Counting the bound states of a Hulthén potential with exponential terms

A particle in three dimensions has H = −∇² + V with V = −4/(e^r − 1) + 4e^(−r) − 4e^(−2r) (ħ²/2m = 1). How many levels E₀ < E₁ < … lie below the continuum among s states? Also enclose the highest of them.

Bounds are rounded outwards (lower ones down, upper ones up). Gaps and percentages come from the rounded numbers as printed.

All levels below are those among s states. On u = rψ, with u(0) = 0, H acts as −u″ + Vu. Put z = 1 − e^(−r) ∈ (0, 1), so that z′ = 1 − z and V = −4/z + 4 + 4z − 4z². The continuum starts at 0, which is also the min–max value of any level that doesn't exist.

The Hulthén potential V₀ = −4/z has levels eₙ = −(4 + (n + 1)²)²/(2n + 2)² while (n + 1)² < 4, and a continuum from −4. Since
  V − V₀ − 4 = 4z − 4z² = 4z(1 − z) ≥ 0
min–max gives E₁ ≥ −4 + 4 = 0. So there is at most one level among s states.

The state u = z e^(−ar) has ⟨zⁿ⁺¹⟩/⟨zⁿ⟩ = (n + 3)/(2a + n + 3), and kinetic energy a(a + 1). So ⟨H⟩ = a(a + 1) − 4(a + 1) + 4 + 12/(2a + 3) − 24/((a + 2)(2a + 3)), which has a minimum near a = 1.48, and a = 3/2 gives E₀ ≤ 15/4 − 10 + 4 + 2 − 8/7 = −39/28 < −1.3928. That is below 0, so the count among s states is exactly one.

For real W(r), integrating ‖u′ + Wu‖² by parts gives H = A†A + U, with A = d/dr + W and U = V + W′ − W² (it is enough to treat u that vanish near r = 0). As A†A ≥ 0, E₀ ≥ inf U, and a number lies under U if the difference can be written with no negative term. With W = a/z + b + kz², U = −(a² + a)/z² + (−2ab + a − 4)/z + 4 − b² + (−2ak + 2k + 4)z − (2bk + 2k + 4)z² − k²z⁴, and inf U is largest near a = −1.00, b = 2.60 and k = −0.382. For W = −1/z + 13/5 − 2z²/5,
  W′ = 1/z² − 1/z − 4z/5 + 4z²/5 and W² = 1/z² − 26/(5z) + 169/25 + 4z/5 − 52z²/25 + 4z⁴/25
  U = 1/(5z) − 69/25 + 12z/5 − 28z²/25 − 4z⁴/25
  z(U + 3/2) = 1/5 − 63z/50 + 12z²/5 − 28z³/25 − 4z⁵/25 = (z − 1/3)²[(1 − z)(36/25 + 4z/15 + 4z²/25) + 571/6600] + (245/2376)(z − 19/35)² ≥ 0
so E₀ ≥ −3/2 = −1.5.

So −1.5000 ≤ E₀ ≤ −1.3928, a gap of 7.7% of its binding energy. Numerically (uncertified) E₀ ≈ −1.39742. On the same scale the lower bound misses it by 7.3%, and the upper by 0.33%.